# Onsager's bound, improved by the squares of the random-phase approximation: one B–C σ bond and one C–H σ bond of methylborane

Methylborane (CH₅B, SMILES CB). Bond lengths in Å: C–B 1.57; C–H3 1.09. We keep 4 electrons in 4 localized RHF/cc-pVDZ orbitals, and freeze the other 12. Filled in the mean field: 1 = σ(C–H3), 2 = σ(C–B). Empty: 3 = σ*(C–B), 4 = σ*(C–H3). The exchange integrals (pq|pq) listed below are rounded up, to keep the repulsion positive.

H = Σ h_pq E_pq + ½ Σ (pq|rs) (E_pq E_rs − δ_qr E_ps), where E_pq = a†_p↑ a_q↑ + a†_p↓ a_q↓. It is defined by these rounded integrals, in units of 5 millihartree, with h_pq = h_qp and (pq|rs) = (qp|rs) = (rs|pq). Any others are zero.
h11 = −425, h22 = −422, h33 = −230, h44 = −256, h12 = −29, h13 = −10, h14 = −34, h23 = −45, h24 = −10, h34 = −8
(11|11) = 137, (11|22) = 82, (11|33) = 78, (11|44) = 126, (22|22) = 133, (22|33) = 116, (22|44) = 84, (33|33) = 110, (33|44) = 81, (44|44) = 126
(12|12) = 4, (13|13) = 4, (14|14) = 31, (23|23) = 26, (24|24) = 5, (34|34) = 4
(11|12) = 5, (11|13) = 2, (11|14) = −1, (11|23) = 19, (11|24) = 5, (11|34) = 1, (22|12) = 3, (22|13) = 5, (22|14) = 19, (22|23) = 9, (22|24) = 1, (33|12) = 2, (33|13) = 3, (33|14) = 19, (33|23) = 6, (33|34) = −1, (44|12) = 3, (44|13) = 1, (44|14) = −1, (44|23) = 21, (44|24) = 3, (44|34) = −1
(12|13) = 3, (12|14) = 1, (12|23) = 2, (12|24) = 3, (12|34) = 3, (13|14) = 1, (13|24) = 3, (13|34) = 3, (14|23) = 8, (14|24) = −1, (14|34) = −1, (23|34) = −1, (24|34) = 4

Proved bounds are rounded outwards, the gaps between them come from the printed numbers, and a number after “at most” is rounded up. Means, estimates and other approximate numbers below are rounded one at a time, so a list of them can miss its exact total in the last digit, and one that shows as zero may just be small. The bounds and gains that are used to compare choices come from unrounded coefficients, so a proof with rounded ones can differ from them. Choices that are combined are tuned again together, so their gains do not simply add.

The aim is to bound the lowest energy E of 4 electrons from below, by writing H as nonnegative operators plus a one-electron operator. Write E12 for E_pq with p = 1 and q = 2, n1 = E11, T12 = E12 + E21 and |A|² = A†A.

## The repulsion as a sum of squares

Measure the densities from their mean-field values: δn1 = n1 − 2, δn2 = n2 − 2, δn3 = n3 and δn4 = n4. Let X_pq be δn_p for p = q and T_pq for p < q, and W = ½ Σ (pq|rs) X_pq X_rs, summed over p ≤ q and r ≤ s. Then H − W = Σ h_pq E_pq + J − S. Here J is the mean field's Hartree potential less its Hartree energy, and S = ½ Σ (pr|rq) E_pq is the self-interaction:
J = −868 + 438 n1 + 430 n2 + 388 n3 + 420 n4 + 16 T12 + 14 T13 + 36 T14 + 56 T23 + 12 T24 + 2 T34
S = 88 n1 + 84 n2 + 72 n3 + 83 n4 + 3.5 T12 + 3 T13 + 2 T14 + 11 T23 + 2 T24 − 0.5 T34

Completing the square in each X in turn (a Cholesky factorization) writes W as a sum of squares of Hermitian operators, whose weights are all positive: δn1 69, δn2 42, δn3 4.2, δn4 4.3, T12 1.8, T13 0.75, T14 12, T23 6.5, T24 1.1, T34 0.22. Dropping W, as Onsager did, leaves
H ≥ −868 − 75 n1 − 76 n2 + 86 n3 + 81 n4 − 16.5 T12 + T13 − 5.5 T34
A one-electron operator is least when the lowest eigenvectors of its matrix are filled with two electrons each. Its eigenvalues, rounded down, are −92.02, −59, 77.46 and 89.54, so E ≥ −868 − 2·92.02 − 2·59 = −1170.04. Here and below, weights and slacks are shown rounded, but the weights' signs and the bounds on the eigenvalues were checked in exact arithmetic.

## A trial state

H is small enough to diagonalize numerically, so we use the ground state and its energy to choose a short trial state, allowing up to seven configurations and 26 determinants in all. For an upper bound, mix these configurations, where |2200⟩ means a†_1↑ a†_1↓ a†_2↑ a†_2↓ acting on the vacuum, and so on:
φ1 = |2200⟩
φ2 = |0202⟩
φ3 = |2020⟩
φ4 = |↑↑↓↓⟩ − 2|↑↓↑↓⟩ + |↑↓↓↑⟩ + |↓↑↑↓⟩ − 2|↓↑↓↑⟩ + |↓↓↑↑⟩
φ5 = |2002⟩
The determinant |2200⟩ has the energy −2·425 − 2·422 + 137 + 133 + 4·82 − 2·4 = −1104. By the Slater–Condon rules, the lower triangle of ⟨φi|H + 1104|φj⟩ is
φ1: 0
φ2: 31, 333
φ3: 26, 0, 345
φ4: 48, 30, 30, 4338
φ5: 5, 4, 4, −18, 447
Take ψ = 100 φ1 − 9 φ2 − 7 φ3 − φ4 − φ5. Then ⟨ψ|H + 1104|ψ⟩ = −53085 and ⟨ψ|ψ⟩ = 10143, so E ≤ −1104 − 53085/10143 ≤ −1109.23.

## Where the slack is

Dropping W treats every X as if it could stay at zero. But in |2200⟩ a transition density T_ia, from an orbital i to an emptier orbital a, has ⟨T_ia²⟩ = n_i − n_a, so the loss should be near ½ Σ (n_i − n_a)(ia|ia) = 4 + 31 + 26 + 5 = 66. The bounds are in fact about 60.81 apart, of which ⟨W⟩ in ψ is 56.30, and 4.50 is the one-electron operator's mean in ψ above its minimum. Rounding accounts for the remaining 0.01.

## Squares that nearly vanish on the ground state

The de-excitation E_ia gives zero on the mean-field state, so a square built around it wastes little. With a little T_ia added, w E_ia + c T_ia = (w + c) E_ia + c E_ai has the form of an annihilation operator of the random-phase approximation. For any C = Σ c_pq X_pq and w > 0,
|w E_ia + C|²/w = w E_ai E_ia + ½ (T_ia C + C T_ia) + C²/w + ½ [E_ai − E_ia, C].
The two middle terms come out of W. The commutator is a one-electron operator, by [E_pq, E_rs] = δ_qr E_ps − δ_ps E_rq. The first term has to be paid for by the gap between the two orbitals' levels, which are the coefficients of n_i and n_a in the bound on H above. The operator E_ai E_ia is at most 2, and vanishes if a is empty or i is full, so for any split w = u + v with u, v ≥ 0,
2u (2 − n_i) + 2v n_a − w E_ai E_ia ≥ 0.
Subtracting this from H raises level i by 2u and lowers level a by 2v. For an estimate take C = c T_ia alone. It uses up the term ½ K T_ia² of W, where K = (ia|ia), when c + c²/w = K/2, and its commutator c (n_a − n_i) then gains c for each electron that i has more than a. The levels meet when 2w + 2c reaches their gap Δ, which gives c = KΔ/(2K + 2Δ).

| excitation i → a | K | Δ | c | w | estimated gain |
| --- | --- | --- | --- | --- | --- |
| 1 → 3 | 4 | 161 | 1.952 | 78.5 | 3.9 |
| 1 → 4 | 31 | 156 | 12.93 | 65.1 | 25.9 |
| 2 → 3 | 26 | 162 | 11.2 | 69.8 | 22.4 |
| 2 → 4 | 5 | 157 | 2.4 | 76.1 | 4.8 |

Excitations that share an orbital have to share its distance from the Fermi level, so begin with the best set that share none, leaving out any that gains under a tenth as much as the largest. That is 1 → 4 and 2 → 3, for an estimated gain of 48.3. Once T_ia² is used up, W can stay positive only if its other terms with T_ia go too. So each further X_pq enters C with about (ia|pq)/(1 + 2c/w), less whatever any other squares already take of that coupling. Since all the levels have to fit around one Fermi level, we take w and its split into u and v from a numerical optimization of every coefficient, and then tune them to suit this rule for C.

For 1 → 4 take u = 30 and v = 26:
120 − 60 n1 + 52 n4 − 56 E41E14 ≥ 0
|56 E14 + C14|²/56 ≥ 0, with C14 = 12.54 T14 − 1.7 δn1 + 12.7 δn2 + 12.9 δn3 − 1.8 δn4 + 0.6 T12 + 0.7 T13 + 2.9 T23 − 0.7 T24 − 0.6 T34
½ [E41 − E14, C14] = −12.54 n1 + 12.54 n4 + 0.35 T12 + 0.3 T13 + 0.05 T14 + 0.3 T24 + 0.35 T34

For 2 → 3 take u = 25 and v = 27:
100 − 50 n2 + 54 n3 − 52 E32E23 ≥ 0
|52 E23 + C23|²/52 ≥ 0, with C23 = 10.64 T23 + 13.6 δn1 + 5.4 δn2 + 3.3 δn3 + 15 δn4 + 1.4 T12 − 0.1 T13 + 2.69 T14 + 0.1 T24 − 0.7 T34
½ [E32 − E23, C23] = −10.64 n2 + 10.64 n3 + 0.05 T12 + 0.7 T13 + 1.05 T23 + 0.35 T24 + 0.05 T34

Subtract all these nonnegative operators from H. An exact Cholesky factorization confirms that what remains of W is still a sum of squares. Its terms in the T_ia² are roughly
2.0 T13² + 0.013 T14² + 0.033 T23² + 2.5 T24²
Dropping it leaves
H ≥ −1088 − 2.46 n1 − 15.36 n2 + 21.36 n3 + 16.46 n4 − 16.9 T12 − 0.05 T14 − 1.05 T23 − 0.65 T24 − 5.9 T34
Its eigenvalues, rounded down, are −27.03, 9.06, 12.64 and 25.3, so E ≥ −1088 − 2·27.03 + 2·9.06 = −1123.94.

The lower bound is at most 14.71 below the upper bound. Evaluating each nonnegative part in ψ shows where that slack lies.

| part | slack |
| --- | --- |
| the bound on E41E14 | 0.94 |
| the square for 1 → 4 | 1.49 |
| the bound on E32E23 | 0.54 |
| the square for 2 → 3 | 1.52 |
| what remains of W | 9.19 |
| the one-electron part | 1.03 |

## What to add next

- A square for another excitation takes its exchange integral out of W, but competes for the same gaps.
- The bound on E_ai E_ia is loose when both electrons have moved from i to a. Squares of pair operators can put that slack to use. A plain square leaves a loss of K − 2c = K²/(K + Δ), which is roughly twice the pair's true correlation energy, so they should win back about half of that.
- Any sum q of the δn is an integer, so q(q + 1) ≥ 0 and q(q − 1) ≥ 0. Subtracting a multiple of the first spends some of W to lower those orbitals' levels, and of the second to raise them, which can leave more room for u and v.
- A leftover term in T_ia lets the one-electron part mix i and a without paying any repulsion. Centring the squares on another density adds that density's potential, which can cancel the term.

With every coefficient optimized numerically, the inequalities used so far would give about −1123.63. The table has a selection of candidates. The last column is how much each candidate would add to that, optimized in the same way (computed, not proved).

| candidate | evidence | gain |
| --- | --- | --- |
| a square for 1 → 3 | what remains of W's T13² term is 3.9 in ψ, and level 3 is now 23.8 above level 1 | 2.17 |
| a square for 2 → 4 | what remains of W's T24² term is 4.8 in ψ, and level 4 is now 31.8 above level 2 | 3.56 |
| pair squares for 1 → 4 | ½ K²/(K + Δ) ≈ 2.57 | 2.19 |
| pair squares for 2 → 3 | ½ K²/(K + Δ) ≈ 1.80 | 1.71 |
| a downward shift of levels 1 and 4 | now at −2.5 and 16.5 | 0.00 |
| an upward shift of levels 1 and 4 | now at −2.5 and 16.5 | 0.00 |
| new centres | T23 has the coefficient −1.1, and level 3 is now 36.7 above level 2 | 0.32 |

Go through the best candidates in order of gain, keeping each that still adds enough to those already kept, up to three now and two more in a second and last round. What counts as enough is set afresh in each round, from its best gain and the distance to the upper bound. Take a square for 2 → 4, pair squares for 1 → 4 and a square for 1 → 3, for a bound of about −1115.40.

After that the others would add: pair squares for 2 → 3, 1.86; a downward shift of levels 1 and 4, 0.00; an upward shift of levels 1 and 4, 0.00; new centres, 0.07.

Take pair squares for 2 → 3 as well, for a bound of about −1113.54.

## The improved proof

Start again from Onsager's form of H, with new weights and with operators D in place of the C. The weights are found as before, and the D follow the same rule as the C. With that rule and the rounding, the proof can fall short of the optimized bound.

With the pair operator P_p = a_p↓ a_p↑, the bound on E_ai E_ia still holds after subtracting 2u |P_i†|² + 2v |P_a|². Put in their place 2u |P_i† + t P_a†|² + 2v |P_a + t P_i|², which nearly vanish if −t is near the amplitude for moving the pair from i to a. Since 2 (P_a†P_i + P_i†P_a) = T_ia² − 2 E_ai E_ia + n_a − n_i, 2|P_i|² ≤ n_i and 2|P_a†|² ≤ 2 − n_a, that gives
2u (2 − n_i) + 2v n_a + ½ s (T_ia² + n_a − n_i) + u t² (2 − n_a) + v t² n_i − w E_ai E_ia ≥ 0,
where s = 2 (u + v) t and w = u + v + s. We round u t² and v t² up.

For 1 → 4 take u = 26, v = 22 and s = 12, so that t ≈ 0.13:
104.82 − 57.65 n1 + 49.59 n4 + 6 T14² − 60 E41E14 ≥ 0
|60 E14 + D14|²/60 ≥ 0, with D14 = 8.2 T14 − 2.1 δn1 + 14.3 δn2 + 14.6 δn3 − 2.2 δn4 + 0.7 T12 + 0.73 T13 + 3.45 T23 − 0.66 T24 − 0.7 T34
½ [E41 − E14, D14] = −8.2 n1 + 8.2 n4 + 0.33 T12 + 0.35 T13 + 0.05 T14 + 0.35 T24 + 0.365 T34

For 2 → 3 take u = 19, v = 20 and s = 9.6, so that t ≈ 0.12:
76.58 − 42.49 n2 + 44.51 n3 + 4.8 T23² − 48.6 E32E23 ≥ 0
|48.6 E23 + D23|²/48.6 ≥ 0, with D23 = 6.99 T23 + 14.9 δn1 + 5.7 δn2 + 3.4 δn3 + 16.5 δn4 + 1.5 T12 − 0.06 T13 + 2.8 T14 + 0.05 T24 − 0.7 T34
½ [E32 − E23, D23] = −6.99 n2 + 6.99 n3 + 0.03 T12 + 0.75 T13 + 1.15 T23 + 0.35 T24 + 0.025 T34

For 2 → 4 take u = 9.6 and v = 2.5:
38.4 − 19.2 n2 + 5 n4 − 12.1 E42E24 ≥ 0
|12.1 E24 + D24|²/12.1 ≥ 0, with D24 = 2.05 T24 + 3.5 δn1 + 0.4 δn2 − 0.1 δn3 + 2.1 δn4 + 1.9 T12 + 1.43 T13 − 0.13 T14 + 0.01 T23 + 2.7 T34
½ [E42 − E24, D24] = −2.05 n2 + 2.05 n4 + 0.065 T12 + 0.95 T14 − 1.35 T23 − 0.85 T24 + 0.005 T34

For 1 → 3 take u = 1.5 and v = 4.9:
6 − 3 n1 + 9.8 n3 − 6.4 E31E13 ≥ 0
|6.4 E13 + D13|²/6.4 ≥ 0, with D13 = 1.47 T13 + 0.9 δn1 + 3.1 δn2 + 1.8 δn3 + 0.4 δn4 + 1.7 T12 + 0.08 T14 − 0.01 T23 + 0.75 T24 + 1.6 T34
½ [E31 − E13, D13] = −1.47 n1 + 1.47 n3 + 0.005 T12 − 0.45 T13 − 0.8 T14 + 0.85 T23 + 0.04 T34

Subtract all these nonnegative operators from H. An exact Cholesky factorization confirms that what remains of W is still a sum of squares. Its terms in the T_ia² are roughly
0.014 T13² + 0.016 T14² + 0.0062 T23² + 0.0075 T24²
Dropping it leaves
H ≥ −1093.8 − 4.68 n1 − 5.27 n2 + 23.23 n3 + 16.16 n4 − 16.93 T12 + 0.35 T13 − 0.2 T14 − 0.65 T23 + 0.15 T24 − 5.935 T34
Its eigenvalues, rounded down, are −21.91, 11.9, 12.8 and 26.64, so E ≥ −1093.8 − 2·21.91 + 2·11.9 = −1113.82.

The lower bound is at most 4.59 below the upper bound. Evaluating each nonnegative part in ψ shows where that slack lies.

| part | slack |
| --- | --- |
| the bound on E41E14 | 0.18 |
| the square for 1 → 4 | 0.23 |
| the bound on E32E23 | 0.28 |
| the square for 2 → 3 | 0.44 |
| the bound on E42E24 | 0.30 |
| the square for 2 → 4 | 0.95 |
| the bound on E31E13 | 0.16 |
| the square for 1 → 3 | 0.86 |
| what remains of W | 0.42 |
| the one-electron part | 0.79 |
| rounding of the total and of the rows above | −0.02 |

## Result

So −1113.82 ≤ E ≤ −1109.23 is proved for this Hamiltonian. The window is 4.59 wide (about 23 millihartree), against the 5.23 by which the upper bound lies below the mean-field determinant. Diagonalizing in floating point gives E ≈ −1109.37, which isn't part of the proof.

# The same method for one B–C σ bond and one C–H σ bond of methylborane with its C–B bond stretched to 3.30 Å

Methylborane (CH₅B, SMILES CB), with its C–B bond stretched from 1.56 to 3.30 Å. Bond lengths in Å: C–H3 1.09. We keep 4 electrons in 4 localized RHF/cc-pVDZ orbitals, and freeze the other 12. Filled in the mean field: 1 = σ(C–H3), 2 = σ(C–B). Empty: 3 = σ*(C–B), 4 = σ*(C–H3). The exchange integrals (pq|pq) listed below are rounded up, to keep the repulsion positive.

H = Σ h_pq E_pq + ½ Σ (pq|rs) (E_pq E_rs − δ_qr E_ps), where E_pq = a†_p↑ a_q↑ + a†_p↓ a_q↓. It is defined by these rounded integrals, in units of 5 millihartree, with h_pq = h_qp and (pq|rs) = (qp|rs) = (rs|pq). Any others are zero.
h11 = −393, h22 = −252, h33 = −227, h44 = −217, h12 = −11, h13 = −2, h14 = −21, h23 = −59, h24 = −8, h34 = −8
(11|11) = 139, (11|22) = 63, (11|33) = 63, (11|44) = 126, (22|22) = 74, (22|33) = 74, (22|44) = 62, (33|33) = 81, (33|44) = 62, (44|44) = 125
(12|12) = 4, (13|13) = 4, (14|14) = 31, (23|23) = 30, (24|24) = 3, (34|34) = 4
(11|13) = −2, (11|14) = 1, (11|23) = 28, (11|24) = 6, (11|34) = 1, (22|12) = 4, (22|13) = 3, (22|14) = 11, (22|23) = 7, (33|12) = 3, (33|13) = 3, (33|14) = 13, (33|23) = 2, (44|12) = −1, (44|13) = −2, (44|14) = −1, (44|23) = 28, (44|24) = 4
(12|13) = 3, (12|14) = 3, (12|23) = 2, (12|24) = 2, (12|34) = 2, (13|14) = 2, (13|24) = 2, (13|34) = 3, (14|23) = 9, (14|24) = −2, (14|34) = −2, (23|24) = 1, (23|34) = −1, (24|34) = 3

The aim is to bound the lowest energy E of 4 electrons from below, by writing H as nonnegative operators plus a one-electron operator.

## The repulsion as a sum of squares

Measure the densities from their mean-field values: δn1 = n1 − 2, δn2 = n2 − 2, δn3 = n3 and δn4 = n4. Then H − W = Σ h_pq E_pq + J − S.
J = −678 + 404 n1 + 274 n2 + 274 n3 + 376 n4 + 8 T12 + 2 T13 + 24 T14 + 70 T23 + 12 T24 + 2 T34
S = 89 n1 + 55.5 n2 + 59.5 n3 + 81.5 n4 + T12 + 0.5 T13 + 2.5 T14 + 7.5 T23 + 3 T24 + 1.5 T34

Completing the square in each X in turn (a Cholesky factorization) writes W as a sum of squares of Hermitian operators, whose weights are all positive: δn1 70, δn2 23, δn3 3.5, δn4 5.1, T12 1.7, T13 0.80, T14 13, T23 6.3, T24 0.30, T34 0.087. Dropping W, as Onsager did, leaves
H ≥ −678 − 78 n1 − 33.5 n2 − 12.5 n3 + 77.5 n4 − 4 T12 − 0.5 T13 + 0.5 T14 + 3.5 T23 + T24 − 7.5 T34
Its eigenvalues, rounded down, are −78.36, −33.78, −12.5 and 78.12, so E ≥ −678 − 2·78.36 − 2·33.78 = −902.28.

## A trial state

H is small enough to diagonalize numerically, so we use the ground state and its energy to choose a short trial state, allowing up to seven configurations and 26 determinants in all. For an upper bound, mix these configurations, where |2↑↓0⟩ means a†_1↑ a†_1↓ a†_2↑ a†_3↓ acting on the vacuum, and so on:
φ1 = |2200⟩
φ2 = |2020⟩
φ3 = |0202⟩
φ4 = |0022⟩
φ5 = |↑↓↑↓⟩ − |↑↓↓↑⟩ − |↓↑↑↓⟩ + |↓↑↓↑⟩
φ6 = |2↑↓0⟩ − |2↓↑0⟩
φ7 = |20↑↓⟩ − |20↓↑⟩
The determinant |2200⟩ has the energy −2·393 − 2·252 + 139 + 74 + 4·63 − 2·4 = −833. By the Slater–Condon rules, the lower triangle of ⟨φi|H + 833|φj⟩ is
φ1: 0
φ2: 30, 57
φ3: 31, 0, 336
φ4: 0, 31, 30, 391
φ5: −22, −10, −10, −22, 672
φ6: 2, −8, 0, 0, −6, 110
φ7: 2, −16, 0, −4, −32, 0, 302
Take ψ = 100 φ1 − 43 φ2 − 9 φ3 + 4 φ4 + 2 φ5 − 4 φ6 − 2 φ7. Then ⟨ψ|H + 833|ψ⟩ = −196663 and ⟨ψ|ψ⟩ = 12002, so E ≤ −833 − 196663/12002 ≤ −849.38.

## Where the slack is

Dropping W treats every X as if it could stay at zero. But in |2200⟩ a transition density T_ia, from an orbital i to an emptier orbital a, has ⟨T_ia²⟩ = n_i − n_a, so the loss should be near ½ Σ (n_i − n_a)(ia|ia) = 4 + 31 + 30 + 3 = 68. The bounds are in fact about 52.90 apart, of which ⟨W⟩ in ψ is 42.66, and 10.23 is the one-electron operator's mean in ψ above its minimum. Rounding accounts for the remaining 0.01.

## Squares that nearly vanish on the ground state

| excitation i → a | K | Δ | c | w | estimated gain |
| --- | --- | --- | --- | --- | --- |
| 1 → 3 | 4 | 65.5 | 1.9 | 30.9 | 3.8 |
| 1 → 4 | 31 | 155.5 | 12.92 | 64.8 | 25.8 |
| 2 → 3 | 30 | 21 | 6.2 | 4.3 | 12.4 |
| 2 → 4 | 3 | 111 | 1.46 | 54.0 | 2.9 |

Excitations that share an orbital have to share its distance from the Fermi level, so begin with the best set that share none, leaving out any that gains under a tenth as much as the largest. That is 1 → 4 and 2 → 3, for an estimated gain of 38.2. Once T_ia² is used up, W can stay positive only if its other terms with T_ia go too. So each further X_pq enters C with about (ia|pq)/(1 + 2c/w), less whatever any other squares already take of that coupling.

For 1 → 4 take u = 12 and v = 32:
48 − 24 n1 + 64 n4 − 44 E41E14 ≥ 0
|44 E14 + C14|²/44 ≥ 0, with C14 = 12.12 T14 − 0.14 δn1 + 6.94 δn2 + 8.38 δn3 − 1.43 δn4 + 1.89 T12 + 1.3 T13 + 4.97 T23 − 1.33 T24 − 1.27 T34
½ [E41 − E14, C14] = −12.12 n1 + 12.12 n4 + 0.665 T12 + 0.635 T13 + 0.645 T14 + 0.945 T24 + 0.65 T34

For 2 → 3 take u = 1.2 and v = 1:
4.8 − 2.4 n2 + 2 n3 − 2.2 E32E23 ≥ 0
|2.2 E23 + C23|²/2.2 ≥ 0, with C23 = 4.64 T23 + 5.37 δn1 + 1.04 δn2 + 0.02 δn3 + 5.43 δn4 + 0.3 T12 − 0.06 T13 + 0.25 T14 + 0.25 T24 − 0.14 T34
½ [E32 − E23, C23] = −4.64 n2 + 4.64 n3 + 0.03 T12 + 0.15 T13 + 0.51 T23 + 0.07 T24 + 0.125 T34

Subtract all these nonnegative operators from H. An exact Cholesky factorization confirms that what remains of W is still a sum of squares. Its terms in the T_ia² are roughly
2.0 T13² + 0.013 T14² + 0.012 T23² + 1.4 T24²
Dropping it leaves
H ≥ −730.8 − 41.88 n1 − 26.46 n2 − 19.14 n3 + 1.38 n4 − 4.695 T12 − 1.285 T13 − 0.145 T14 + 2.99 T23 − 0.015 T24 − 8.275 T34
Its eigenvalues, rounded down, are −43.21, −27.05, −20.2 and 4.33, so E ≥ −730.8 − 2·43.21 − 2·27.05 = −871.32.

The lower bound is at most 21.94 below the upper bound.

| part | slack |
| --- | --- |
| the bound on E41E14 | 0.84 |
| the square for 1 → 4 | 2.58 |
| the bound on E32E23 | 0.69 |
| the square for 2 → 3 | 2.56 |
| what remains of W | 8.79 |
| the one-electron part | 6.47 |
| rounding of the total and of the rows above | 0.01 |

## What to add next

With every coefficient optimized numerically, the inequalities used so far would give about −870.76. The table has a selection of candidates. The last column is how much each candidate would add to that, optimized in the same way (computed, not proved).

| candidate | evidence | gain |
| --- | --- | --- |
| a square for 1 → 3 | what remains of W's T13² term is 3.3 in ψ, and level 3 is now 22.7 above level 1 | 5.07 |
| a square for 2 → 4 | what remains of W's T24² term is 2.4 in ψ, and level 4 is now 27.8 above level 2 | 0.60 |
| pair squares for 1 → 4 | ½ K²/(K + Δ) ≈ 2.58 | 2.46 |
| pair squares for 2 → 3 | ½ K²/(K + Δ) ≈ 8.82 | 1.81 |
| a downward shift of levels 2 and 3 | now at −26.5 and −19.1 | 0.00 |
| an upward shift of levels 2 and 3 | now at −26.5 and −19.1 | 0.00 |
| new centres | T23 has the coefficient 3.0, and level 3 is now 7.3 above level 2 | 5.47 |

Take new centres, a square for 1 → 3 and pair squares for 1 → 4, for a bound of about −860.89.

After that the others would add: a square for 2 → 4, 1.13; pair squares for 2 → 3, 1.80; a downward shift of levels 2 and 3, 0.00; an upward shift of levels 2 and 3, 0.00.

Take pair squares for 2 → 3 as well, for a bound of about −859.09.

## The improved proof

Start again from Onsager's form of H, with new weights and with operators D in place of the C.

For 1 → 4 take u = 8.9, v = 30.8 and s = 11, so that t ≈ 0.14:
35.96 − 22.7 n1 + 66.92 n4 + 5.5 T14² − 50.7 E41E14 ≥ 0
|50.7 E14 + D14|²/50.7 ≥ 0, with D14 = 8.5 T14 − 0.5 δn1 + 7.9 δn2 + 9.7 δn3 − 2 δn4 + 2.1 T12 + 1.34 T13 + 5.39 T23 − 1.6 T24 − 1.5 T34
½ [E41 − E14, D14] = −8.5 n1 + 8.5 n4 + 0.8 T12 + 0.75 T13 + 0.75 T14 + 1.05 T24 + 0.67 T34

For 2 → 3 take u = 1.3, v = 1.1 and s = 2.6, so that t ≈ 0.54:
5.98 − 3.57 n2 + 3.11 n3 + 1.3 T23² − 5 E32E23 ≥ 0
|5 E23 + D23|²/5 ≥ 0, with D23 = 5.97 T23 + 8.3 δn1 + 1.6 δn2 + 8.4 δn4 + 0.5 T12 − 0.06 T13 + 0.53 T14 + 0.4 T24 − 0.2 T34
½ [E32 − E23, D23] = −5.97 n2 + 5.97 n3 + 0.03 T12 + 0.25 T13 + 0.8 T23 + 0.1 T24 + 0.2 T34

For 1 → 3 take u = 5.1 and v = 0:
20.4 − 10.2 n1 − 5.1 E31E13 ≥ 0
|5.1 E13 + D13|²/5.1 ≥ 0, with D13 = 1.51 T13 − 1.1 δn1 + 1.6 δn2 + 1.6 δn3 − 1.1 δn4 + 1.8 T12 + 0.14 T14 − 0.06 T23 + 1.3 T24 + 1.9 T34
½ [E31 − E13, D13] = −1.51 n1 + 1.51 n3 + 0.03 T12 − 1.35 T13 − 0.95 T14 + 0.9 T23 + 0.07 T34

To recentre, replace each X by X − x in the D and in what remains of W, and each E_ia in its square by E_ia − x_ia/2. These squares stay nonnegative, and the commutators don't change. The x are tuned numerically along with the weights, and x_ia tends to have the opposite sign to the leftover coefficient of T_ia:
−0.04 for δn1, −0.44 for δn2, 0.44 for δn3, 0.04 for δn4, 0.26 for T12, −0.06 for T13, −0.04 for T14, 0.02 for T23, −0.08 for T24, 0.26 for T34
The old squares minus the new ones is linear in the X, and joins the one-electron part. It is Σ (pq|rs) x_pq (X_rs − ½ x_rs) + ½ Σ (w − 2s) x_ia (T_ia − ½ x_ia). That comes to
−1.58805 − 0.1 n1 + 0.52 n2 + 3.16 n3 + 0.1 n4 + 0.66 T12 + 0.927 T13 − 0.534 T14 − 1.782 T23 + 0.96 T24 + 1.16 T34

Subtract all these nonnegative operators from H. An exact Cholesky factorization confirms that what remains of W is still a sum of squares. Its terms in the T_ia² are roughly
0.0068 T13² + 0.015 T14² + 0.028 T23² + 1.1 T24²
Dropping it leaves
H ≥ −741.92805 − 35.19 n1 − 23.44 n2 − 19.93 n3 + 2.18 n4 − 4.2 T12 + 0.777 T13 + 0.166 T14 + 0.018 T23 + 0.81 T24 − 7.28 T34
Its eigenvalues, rounded down, are −36.59, −22.12, −22.07 and 4.38, so E ≥ −741.92805 − 2·36.59 − 2·22.12 = −859.34805.

The lower bound is at most 9.97 below the upper bound.

| part | slack |
| --- | --- |
| the bound on E41E14 | 0.34 |
| the square for 1 → 4 | 0.79 |
| the bound on E32E23 | 0.09 |
| the square for 2 → 3 | 0.74 |
| the bound on E31E13 | 0.16 |
| the square for 1 → 3 | 1.59 |
| what remains of W | 4.51 |
| the one-electron part | 1.74 |
| rounding of the total and of the rows above | 0.01 |

## Result

So, rounding outwards, −859.35 ≤ E ≤ −849.38 is proved for this Hamiltonian. The window is 9.97 wide (about 50 millihartree), against the 16.38 by which the upper bound lies below the mean-field determinant. Diagonalizing in floating point gives E ≈ −849.64, which isn't part of the proof.